Testing eight moments of four fermion modes

The c are fermion operators, and n = c†c. Does any state have these means?
  (a) ⟨n₂⟩ = 0.5, ⟨n₄⟩ = 0.4, ⟨n₁n₂⟩ = 0.35, ⟨n₁n₄⟩ = 0.2, ⟨n₂n₄⟩ = 0.05, ⟨c†₂c₄⟩ = 0, ⟨n₁c†₂c₄⟩ = −0.5, ⟨c†₁c†₂c₄c₃⟩ = −0.25
  (b) ⟨n₂⟩ = 0.9, ⟨n₄⟩ = 0.05, ⟨n₁n₂⟩ = 0.55, ⟨n₁n₄⟩ = 0.05, ⟨n₂n₄⟩ = 0, ⟨c†₂c₄⟩ = 0.35, ⟨n₁c†₂c₄⟩ = −0.35, ⟨c†₁c†₂c₄c₃⟩ = 0.2
  (c) ⟨n₂⟩ = 0.64, ⟨n₄⟩ = 0.44, ⟨n₁n₂⟩ = 0.32, ⟨n₁n₄⟩ = 0.42, ⟨n₂n₄⟩ = 0.1, ⟨c†₂c₄⟩ = −0.24, ⟨n₁c†₂c₄⟩ = 0.08, ⟨c†₁c†₂c₄c₃⟩ = 0.32
  (d) ⟨n₂⟩ = 0.76, ⟨n₄⟩ = 0.14, ⟨n₁n₂⟩ = 0.16, ⟨n₁n₄⟩ = 0.06, ⟨n₂n₄⟩ = 0.04, ⟨c†₂c₄⟩ = 0.12, ⟨n₁c†₂c₄⟩ = 0.44, ⟨c†₁c†₂c₄c₃⟩ = 0.28

(a) For A = x₁·n₂c₁ + x₂·n₂c₃ + x₃·c†₄c₂c₁ with real x, every state has ⟨A†A + AA†⟩ = xᵀMx ≥ 0 (the T2 condition). Here Mᵢⱼ is the real part of ⟨Oᵢ†Oⱼ + OⱼOᵢ†⟩, for the operators O in A. The given means are real, so the adjoint of each operator has the same mean:
  M₁₁ = ⟨n₂⟩; M₁₂ = 0; M₁₃ = ⟨c†₂c₄⟩ − ⟨n₁c†₂c₄⟩
  M₂₂ = ⟨n₂⟩; M₂₃ = −⟨c†₁c†₂c₄c₃⟩
  M₃₃ = ⟨n₄⟩ + ⟨n₁n₂⟩ − ⟨n₁n₄⟩ − ⟨n₂n₄⟩
With the given numbers, M = [[0.5, 0, 0.5], [0, 0.5, 0.25], [0.5, 0.25, 0.5]]. No principal 2 × 2 minor is negative. Completing squares,
  4xᵀMx = 2(x₁ + x₃)² + (1/2)(2x₂ + x₃)² − (1/2)x₃².

The squared forms are independent, so a negative coefficient makes xᵀMx negative for some x, and no state has these means. For example, A = 2n₂c₁ + n₂c₃ − 2c†₄c₂c₁ demands 5⟨n₂⟩ + 4⟨n₄⟩ − 8⟨c†₂c₄⟩ + 4⟨n₁n₂⟩ − 4⟨n₁n₄⟩ − 4⟨n₂n₄⟩ + 8⟨n₁c†₂c₄⟩ + 4⟨c†₁c†₂c₄c₃⟩ ≥ 0, but 5·0.5 + 4·0.4 + 4·0.35 − 4·0.2 − 4·0.05 + 8·(−0.5) + 4·(−0.25) = −0.5.

(b) With the given numbers, M = [[0.9, 0, 0.7], [0, 0.9, −0.2], [0.7, −0.2, 0.55]]. Completing squares,
  20xᵀMx = (2/9)(9x₁ + 7x₃)² + (1/9)(−36x₂ + x₃)² − 126x₂².

No state has these means: A = 2n₂c₁ − n₂c₃ − 3c†₄c₂c₁ demands 5⟨n₂⟩ + 9⟨n₄⟩ − 12⟨c†₂c₄⟩ + 9⟨n₁n₂⟩ − 9⟨n₁n₄⟩ − 9⟨n₂n₄⟩ + 12⟨n₁c†₂c₄⟩ − 6⟨c†₁c†₂c₄c₃⟩ ≥ 0, but 5·0.9 + 9·0.05 − 12·0.35 + 9·0.55 − 9·0.05 + 12·(−0.35) − 6·0.2 = −0.15.

(c) With the given numbers, M = [[0.64, 0, −0.32], [0, 0.64, −0.32], [−0.32, −0.32, 0.24]]. Completing squares,
  25xᵀMx = 4(2x₁ − x₃)² + 2(−4x₂ + x₃)² − 16x₂².

No state has these means: A = n₂c₁ + n₂c₃ + 2c†₄c₂c₁ demands 2⟨n₂⟩ + 4⟨n₄⟩ + 4⟨c†₂c₄⟩ + 4⟨n₁n₂⟩ − 4⟨n₁n₄⟩ − 4⟨n₂n₄⟩ − 4⟨n₁c†₂c₄⟩ − 4⟨c†₁c†₂c₄c₃⟩ ≥ 0, but 2·0.64 + 4·0.44 + 4·(−0.24) + 4·0.32 − 4·0.42 − 4·0.1 − 4·0.08 − 4·0.32 = −0.32.

(d) With the given numbers, M = [[0.76, 0, −0.32], [0, 0.76, −0.28], [−0.32, −0.28, 0.2]]. Completing squares,
  25xᵀMx = (1/19)(19x₁ − 8x₃)² + (1/19)(19x₂ − 7x₃)² − (18/19)x₃².

No state has these means: A = n₂c₁ + n₂c₃ + 2c†₄c₂c₁ demands 2⟨n₂⟩ + 4⟨n₄⟩ + 4⟨c†₂c₄⟩ + 4⟨n₁n₂⟩ − 4⟨n₁n₄⟩ − 4⟨n₂n₄⟩ − 4⟨n₁c†₂c₄⟩ − 4⟨c†₁c†₂c₄c₃⟩ ≥ 0, but 2·0.76 + 4·0.14 + 4·0.12 + 4·0.16 − 4·0.06 − 4·0.04 − 4·0.44 − 4·0.28 = −0.08.